Four strictly correlated electrons in a dome-shaped cloud with a dome-shaped core

In continuous three-dimensional space, four electrons have a density ρ that is the sum of a part ∝ √(1 − r²/4) for r < 2, holding 1, and a part ∝ (1 − r²/16) for r < 4, holding 3. Pairs at distance d repel with w = 1/d. V is the least mean repulsion of any plan, a joint distribution of the 4 positions with density ρ.

Bounds on V are rounded outwards (lower ones down, upper ones up), and percentages come from the printed numbers. Each ⟨1/r⟩_k is rounded up.

A simple plan puts electron k in the k-th concentric shell of unit charge, in a random direction. By Newton's theorem it sees the inner ones as central charges, so V ≤ Σ(k − 1)⟨1/r⟩_k ≤ 1·0.552 + 2·0.393 + 3·0.302 ≤ 2.25.

Upper bounds. The mean number N(r) within r is 1, 2, … at r = 1.54, 2.18, 2.93. Cut ρ into 1600 thin shells of equal weight, deal them into 400 equally likely configurations, optimize each one's angles and rotate it at random. Placing electrons at N(r) = t, 1 + t, 2 + t, … for 0 < t < 1 gives V ≤ 1.71431, the zigzag t, 2 − t, 2 + t, 4 − t gives 1.69507, and annealing the deal gives 1.69271 (3 s).

Lower bounds. Suppose w ≥ g = u(r) + u(r′) + Σ_{l≤L} K_l(r, r′) P_l(cos θ) at all radii and mutual angles θ, where each kernel K_l is positive semidefinite. Summed over all pairs and self-pairs, its term is a sum of squared multipole moments, which average at least those of ρ (zero for l > 0). So V ≥ 3∫ρu + ½∬ρρK₀ − ½Σ∫ρK_l(r, r). A semidefinite program finds g in 16 radial splines, and interval arithmetic checks it everywhere, lowering it slightly where needed. Gaps to the best plan are relative to its repulsion:
L | unknowns | V ≥ | gap | time | g at r = r′ = 2.2
0 | 136 | 1.42711 | 16% | 4 s | 0.227
1 | 272 | 1.69234 | 0.022% | 6 s | 0.313 + 0.104 cos θ
2 | 408 | no gain | 0.022% | 6 s | 0.313 + 0.105 cos θ
3 | 544 | no gain | 0.022% | 7 s | 0.314 + 0.106 cos θ
Terms of g under 0.0005 in size are left out.

So 1.69234 ≤ V ≤ 1.69271. What follows is uncertified.

The bound's derivative approximates the Kantorovich potential v = δV/δρ; a trap −v would balance the repulsion. The last three columns are averages over the best plan, for an electron at r and for the count within r:
r | N(r) | ρ | v − v(3.6) | r² × outward force | distance to nearest neighbour | count's variance
0.86 | 0.20 | 0.072 | 0.550 | 0.14 | 2.8 | 0.16
1.3 | 0.64 | 0.064 | 0.458 | 0.38 | 2.6 | 0.23
1.5 | 0.94 | 0.058 | 0.412 | 0.52 | 2.7 | 0.22
1.8 | 1.47 | 0.044 | 0.343 | 0.74 | 2.8 | 0.36
2 | 1.80 | 0.021 | 0.297 | 0.89 | 2.8 | 0.52
2.3 | 2.14 | 0.019 | 0.233 | 1.12 | 2.9 | 0.56
2.6 | 2.54 | 0.016 | 0.172 | 1.33 | 3.0 | 0.48
2.9 | 2.96 | 0.013 | 0.115 | 1.52 | 3.1 | 0.25
3.2 | 3.37 | 0.010 | 0.0628 | 1.70 | 3.5 | 0.23
3.6 | 3.81 | 0.0053 | 0 | 1.92 | 4.1 | 0.15

How closely the rounded series for g follow w at r = r′ = 2.2:
θ | w | L = 1
15° | 1.741 | 0.413
30° | 0.878 | 0.403
45° | 0.594 | 0.387
60° | 0.455 | 0.365
75° | 0.373 | 0.340
90° | 0.321 | 0.313
105° | 0.286 | 0.286
120° | 0.262 | 0.261
150° | 0.235 | 0.223
180° | 0.227 | 0.209

Each program's dual is a relaxed pair distribution. In any plan 4 + 2⟨Σ_{i<j} P_l(cos θ)⟩ is a mean square, but these distributions need to keep it nonnegative only for l ≤ L:
l | L = 1 | plan
1 | 0.1 | 0.1
2 | 0.2 | 0.2
3 | 8 | 8
4 | 4 | 4
5 | 0.9 | 0.9
6 | 5 | 5

Some of the plan's configurations, as radii and angles from the outermost, with their repulsion before rounding:
2.9 at 0°, 2.6 at 113°, 2.6 at 113°, 0.68 at 100°: repulsion 1.67
3.2 at 0°, 2.6 at 113°, 2.0 at 107°, 0.99 at 96°: repulsion 1.69
3.5 at 0°, 2.2 at 109°, 1.9 at 105°, 1.2 at 96°: repulsion 1.70
3.3 at 0°, 2.7 at 113°, 1.5 at 101°, 1.3 at 99°: repulsion 1.70
3.7 at 0°, 1.9 at 104°, 1.8 at 104°, 1.5 at 98°: repulsion 1.71